Choosing moments to bound the energy of a seven-site cluster with 17 bonds in the Hubbard model

The seven sites have one orbital each, and the 17 bonds are 1–2–…–7, 1–3, 1–4, 1–6, 1–7, 2–6, 2–7, 3–6, 3–7, 4–6, 4–7 and 5–7. The Hamiltonian is H = −t Σ hᵢⱼ + U Σ nᵢ↑nᵢ↓, where hᵢⱼ = Σσ (c†ᵢσ cⱼσ + h.c.) hops along a bond. Here t = 1 and U = 8, so energies are in units of t.

E₀ is the lowest energy of this finite lattice model with five electrons. Which of 11 families of constraints raise a lower bound on it most?

Bounds are rounded outwards (lower ones down, upper ones up). Unless stated otherwise, gaps and percentages come from the printed numbers.

The one-electron levels are −5.0157, −0.8007, 0.3279, 1 (twice), 1.6770 and 1.8116, so five free electrons leave an open shell, with one in the orbital at 0.3279, at a total of −11.30. With the interaction, the best determinant found gives E₀ ≤ −6.4767, and a Lanczos vector of spin 1/2 over 735 determinants gives E₀ ≤ −7.4747. Their difference, 0.9980, serves as the correlation energy.

A ground state chosen with total Sᶻ = ½ makes the matrix ⟨A†B⟩ positive semidefinite for A, B in any list of operators, and has ⟨A†(Σnᵢ − 5)⟩ = ⟨A†(Sᶻ − ½)⟩ = 0, so the least ⟨H⟩ under these conditions is a lower bound. The first list has 1, cᵢσ, nᵢ, nᵢ↑nᵢ↓, cᵢ↑cᵢ↓, the spins Sᵢ and their adjoints. Averaging over the four permutations of the sites that preserve H leaves 165 unknown moments, and the bound is −11.2742. No state has the optimal moments found. They make site 5 empty, single and double with probabilities p₀ = 0.000, p₁ = 1.000 and p₂ = 0.000, for which Cauchy–Schwarz limits √(⟨h₄₅⟩² + ⟨h₅₆⟩² + ⟨h₅₇⟩²) to √(8p₁)(√p₀ + √p₂) = 0.00, yet they have √(1.005² + 0.844² + 0.844²) = 1.56.

At site 5 the equations of motion are
  [c₅↑, H] = −c₄↑ − c₆↑ − c₇↑ + 8n₅↓c₅↑,
  [n₅↓c₅↑, H] = 8n₅↓c₅↑ − (n₅↓c₄↑ − S⁻₅c₄↓ + c†₄↓c₅↑c₅↓) − (n₅↓c₆↑ − S⁻₅c₆↓ + c†₆↓c₅↑c₅↓) − (n₅↓c₇↑ − S⁻₅c₇↓ + c†₇↓c₅↑c₅↓).
They suggest some of these 11 candidates, each taken together with adjoints, spin-rotated images and i ↔ j:
- Hubbard operators: nᵢ↓cᵢ↑ on the 7 sites
- bond hops: c†ᵢσ cⱼσ′ on the 17 bonds
- bond pairs: cᵢσ cⱼσ′ on the 17 bonds
- spin-dressed electrons: Sᶻᵢcⱼ↑ + S⁻ᵢcⱼ↓ on the 17 bonds
- charge-dressed electrons: nᵢcⱼ↑ on the 17 bonds
- pair-dressed holes: c†ⱼ↓cᵢ↑cᵢ↓ on the 17 bonds
- exchange operators: Sᵢ·Sⱼ on the 17 bonds
- spin-dressed Hubbard operators: Sᶻᵢ(nⱼ↓ − ½)cⱼ↑ + S⁻ᵢ(nⱼ↑ − ½)cⱼ↓ on the 17 bonds
- distant spin dressings: Sᶻᵢcₖ↑ + S⁻ᵢcₖ↓ on the 4 pairs i, k two bonds apart
- distant hops: c†ᵢσ cₖσ′ on the 4 pairs i, k two bonds apart
- two-site density matrices: ρ ⪰ 0 on the 17 bonds

Each round tries every candidate left. The table gives the share of the remaining gap that it closes, and the best is kept. A row ends when its family is kept, and too large means over 3500 moments. We stop after six rounds. Figures for sets whose bounds aren't printed use unrounded values.

candidate | round 1 | round 2 | round 3 | round 4 | round 5 | round 6
Hubbard operators | 69%
bond hops | 68% | 41% | 14% | 7% | 9% | 7%
bond pairs | 35% | 23% | 0.5% | <0.1% | <0.1% | 0%
spin-dressed electrons | 0.1% | 69%
charge-dressed electrons | 17% | 27% | 24% | 32% | 30%
pair-dressed holes | 35% | 9% | 15% | 23% | 19% | too large
exchange operators | 0% | 0% | 1% | 2% | 4% | 4%
spin-dressed Hubbard operators | <0.1% | 21% | 26% | 41%
distant spin dressings | <0.1% | 31% | 46%
distant hops | 10% | 0% | 14% | 2% | 4% | 4%
two-site density matrices | 28% | 29% | 3% | 1% | 3% | 4%

round | added | moments | largest block | seconds for the kept set | E₀ ≥ | gap/correlation energy
1 | Hubbard operators | 233 | 14 | 0.1 | −8.6682 | 120%
2 | spin-dressed electrons | 813 | 26 | 0.7 | −7.8449 | 37%
3 | distant spin dressings | 1071 | 32 | 1.4 | −7.6752 | 20%
4 | spin-dressed Hubbard operators | 2011 | 48 | 6.0 | −7.5936 | 12%
5 | charge-dressed electrons | 3236 | 63 | 26 | −7.5585 | 8.4%
6 | bond hops | 3494 | 63 | 26 | −7.5527 | 7.8%

The spin-dressed electrons work together with the Hubbard operators: they raise the bound by 0.002 in round 1, but by 0.8233 in round 2. Once the Hubbard operators are in, the gain from bond hops falls from 2.593 to 0.487. Leaving one family out of the final set multiplies its gap by 8.5 (Hubbard operators), 4.5 (spin-dressed electrons), 2.4 (distant spin dressings), 1.63 (spin-dressed Hubbard operators), 1.38 (charge-dressed electrons) and 1.07 (bond hops).

Here are some uncertified moments of the optima found, beside the symmetry-averaged trial state's. Spin correlations are left out where the energy needn't fix them yet.

moment | round 1 | round 2 | round 6 | trial state
⟨n₁⟩ | 0.700 | 0.717 | 0.742 | 0.753
⟨n₂⟩ | 0.774 | 0.811 | 0.769 | 0.761
⟨n₄⟩ | 0.751 | 0.789 | 0.745 | 0.729
⟨n₅⟩ | 0.777 | 0.814 | 0.810 | 0.813
⟨n₆⟩ | 0.648 | 0.577 | 0.596 | 0.596
⟨n₁↑n₁↓⟩ | 0.021 | 0.025 | 0.028 | 0.028
⟨n₂↑n₂↓⟩ | 0.018 | 0.027 | 0.026 | 0.025
⟨n₄↑n₄↓⟩ | 0.020 | 0.030 | 0.028 | 0.028
⟨n₅↑n₅↓⟩ | 0.008 | 0.028 | 0.036 | 0.038
⟨n₆↑n₆↓⟩ | 0.021 | 0.022 | 0.025 | 0.025
⟨h₁₂⟩ | 0.568 | 0.530 | 0.587 | 0.576
⟨h₁₃⟩ | 0.702 | 0.840 | 0.942 | 1.014
⟨h₁₄⟩ | 0.572 | 0.477 | 0.446 | 0.458
⟨h₁₆⟩ | 0.461 | 0.336 | 0.236 | 0.184
⟨h₂₆⟩ | 0.616 | 0.546 | 0.503 | 0.494
⟨h₄₅⟩ | 0.643 | 0.612 | 0.624 | 0.564
⟨h₄₆⟩ | 0.503 | 0.494 | 0.518 | 0.521
⟨S₁·S₂⟩ | – | −0.095 | −0.083 | −0.064
⟨S₁·S₃⟩ | – | −0.233 | −0.312 | −0.358
⟨S₁·S₄⟩ | – | −0.076 | −0.031 | −0.018
⟨S₁·S₆⟩ | – | −0.030 | 0.004 | 0.010
⟨S₂·S₆⟩ | – | −0.061 | −0.035 | −0.026
⟨S₄·S₅⟩ | – | −0.149 | −0.132 | −0.099

With the multipliers checked in interval arithmetic, the families kept give −7.5527 ≤ E₀ ≤ −7.4747. For other values of U, here is the bracket with the first list and Hubbard operators, and the share of it that one more family closes.

U | −8 | −2 | 1 | 2 | 4 | 16
E₀ ≤ | −22.470 | −13.488 | −10.419 | −9.686 | −8.627 | −6.517
E₀ ≥ | −23.670 | −13.727 | −10.501 | −9.959 | −9.328 | −7.909
bond hops | 24% | 47% | 54% | 44% | 39% | 40%
bond pairs | 0% | 0% | 18% | 21% | 21% | 22%
spin-dressed electrons | 14% | 36% | 61% | 63% | 66% | 69%
charge-dressed electrons | 29% | 46% | 52% | 40% | 30% | 26%
pair-dressed holes | 30% | 34% | 26% | 15% | 9% | 10%
exchange operators | 0% | 0% | 0% | 0% | 0% | 0%
spin-dressed Hubbard operators | 6% | 10% | 22% | 18% | 16% | 34%
distant spin dressings | 9% | 21% | 28% | 25% | 26% | 38%
distant hops | 0.1% | 0% | 0% | 0% | 0% | 1%
two-site density matrices | 12% | 5% | 9% | 9% | 20% | 33%